When does the well r²e^(−r) + e^(−3r) first bind in the s wave? Pointwise and averaged bounds

Take H = −∇² − g v(r) (ħ = 1, mass ½) in the continuum in three dimensions, with v(r) = r²e^(−r) + e^(−3r). Bound states with ℓ = 0 appear at g = g₁, g₂, …. Write the radial function at zero energy as f/r, and bound g₁ by iterating from f₀ = 1 − e^(−r). Compare the start 1 − e^(−3r), and the case of v multiplied by e^(−r).

Bounds are rounded outwards (lower ones down, upper ones up), and Temple's parameter ρ is rounded down. Errors and gaps come from the printed numbers.

Let h = Gf be the bounded solution of −h″ = v f with h(0) = 0. G has a positive kernel and eigenvalues 1/gⱼ, so g₁ lies between the extremes of f/Gf for any positive f (Collatz–Wielandt). Put fₙ₊₁ = Gfₙ.

v f₀ = r²e^(−r) − r²e^(−2r) + e^(−3r) − e^(−4r)
f₁ = 817/144 − (6 + 4r + r²)e^(−r) + (3/8 + r/2 + r²/4)e^(−2r) − e^(−3r)/9 + e^(−4r)/16
f₀/f₁ has its minimum 1/(817/144) = 144/817 ≈ 0.17625 at r = ∞, and has its maximum, from the slopes, 1/(11/6) = 6/11 ≈ 0.54545 at r = 0. Then f₂, f₃ and f₄ are found in the same way, but not written out.

G is symmetric, so aᵢ₊ⱼ = ∫₀^∞ v fᵢ fⱼ dr depends only on i + j, and each aₖ/aₖ₊₁ is a Rayleigh quotient above g₁.
a₀ = 2 − 1/2 + 1/3 + 2/27 − 1/2 + 1/5 = 217/135 ≈ 1.607407
a₁ = 10398079/1451520 ≈ 7.163580, a₀/a₁ = 2333184/10398079 ≈ 0.2243861
a₂ ≈ 33.069056, a₁/a₂ ≈ 0.2166249
a₃ ≈ 153.31643, a₂/a₃ ≈ 0.2156915
a₄ ≈ 711.22177, a₃/a₄ ≈ 0.2155677

Temple's inequality needs a number ρ ≤ g₂. Here Tr G = ∫ r v dr = 55/9 ≈ 6.1111, so g₁ ≤ a₁/a₂ ≤ 0.2167 gives g₂ ≥ 1/(55/9 − 1/0.2167) ≥ 0.668. With ρ = 0.668, g₁ ≥ (ρaₖ₊₁ − aₖ)/(ρaₖ₊₂ − aₖ₊₁) if the numerator is positive, and k = 0 gives about 3.177864/14.92655. The row for fₙ gives the extremes of fₙ₋₁/fₙ, and then Temple's lower and Rayleigh's upper bound from the unrounded moments up to a₂ₙ, each pair with its relative gap.

iterate | least ratio | greatest | gap/g₁ | Temple | Rayleigh | gap/g₁
f₁ | 0.176 | 0.546 | 172% | 0.2129 | 0.2167 | 1.8%
f₂ | 0.2088 | 0.233 | 11% | 0.215508 | 0.215568 | 0.028%
f₃ | 0.2145 | 0.2174 | 1.3% | 0.21554723 | 0.21554837 | 0.00053%
f₄ | 0.21539 | 0.21578 | 0.18% | 0.215547965 | 0.2155479873 | 0.000010%

A validated node count gives 0.2155479798 < g₁ < 0.2155479799, and g₂ ≈ 1.544. Measured from the middle of that interval, the last step divided the least ratio's error by 6.6 and Rayleigh's by 52. Knowing g₂ ≥ 1.54 would raise Temple's bound at f₂ to 0.21554753, and cut its error from 0.019% to 0.00021%.

Starting instead from f₀ = 1 − e^(−3r):
v f₀ = r²e^(−r) + e^(−3r) − r²e^(−4r) − e^(−6r)
f₁ = 2327/384 − (6 + 4r + r²)e^(−r) − e^(−3r)/9 + (3/128 + r/16 + r²/16)e^(−4r) + e^(−6r)/36
f₀/f₁ has its minimum 1/(2327/384) = 384/2327 ≈ 0.16502 at r = ∞, and has its maximum, from the slopes, 3/(205/96) = 288/205 ≈ 1.4049 at r = 0. Then f₂ is found in the same way, but not written out.
a₀ = 2 + 1/3 − 1/16 − 1/3 + 2/343 + 1/9 = 101473/49392 ≈ 2.054442
a₁ ≈ 8.490840, a₀/a₁ ≈ 0.2419598
a₂ ≈ 38.92087, a₁/a₂ ≈ 0.2181565
So a₁/a₂ gives g₁ ≤ 0.2182, an error of 1.2% instead of 0.53%, and f₁/f₂ lies between 0.2062 and 0.249, a gap of 20% instead of 11%.

For v multiplied by e^(−r), from f₀ = 1 − e^(−r):
v f₀ = r²e^(−2r) − r²e^(−3r) + e^(−4r) − e^(−5r)
f₁ = 3493/10800 − (3/8 + r/2 + r²/4)e^(−2r) + (2/27 + 4r/27 + r²/9)e^(−3r) − e^(−4r)/16 + e^(−5r)/25
f₀/f₁ has an interior minimum just above 3.03 at r ≈ 2.8, and has its maximum, from the slopes, 1/(61/270) = 270/61 ≈ 4.4262 at r = 0. Then f₂ is found in the same way, but not written out.
a₀ = 1/4 − 4/27 + 1/4 + 1/32 − 2/5 + 1/6 = 647/4320 ≈ 0.1497685
a₁ ≈ 0.046453344, a₀/a₁ ≈ 3.224063
a₂ ≈ 0.014481079, a₁/a₂ ≈ 3.207865
a₃ ≈ 0.0045177636, a₂/a₃ ≈ 3.205364
a₄ ≈ 0.0014096152, a₃/a₄ ≈ 3.204962
Tr G = 7/16 = 0.4375 and g₁ ≤ a₁/a₂ ≤ 3.208 allow ρ = 7.95. Temple's quotient at f₂ is about 0.02143514/0.006688677, so the moments give 3.20469 ≤ g₁ ≤ 3.204963, while f₁/f₂ lies between 3.166 and 3.34. These gaps are 0.0085% and 5.4% of the node count's g₁ ≈ 3.2049.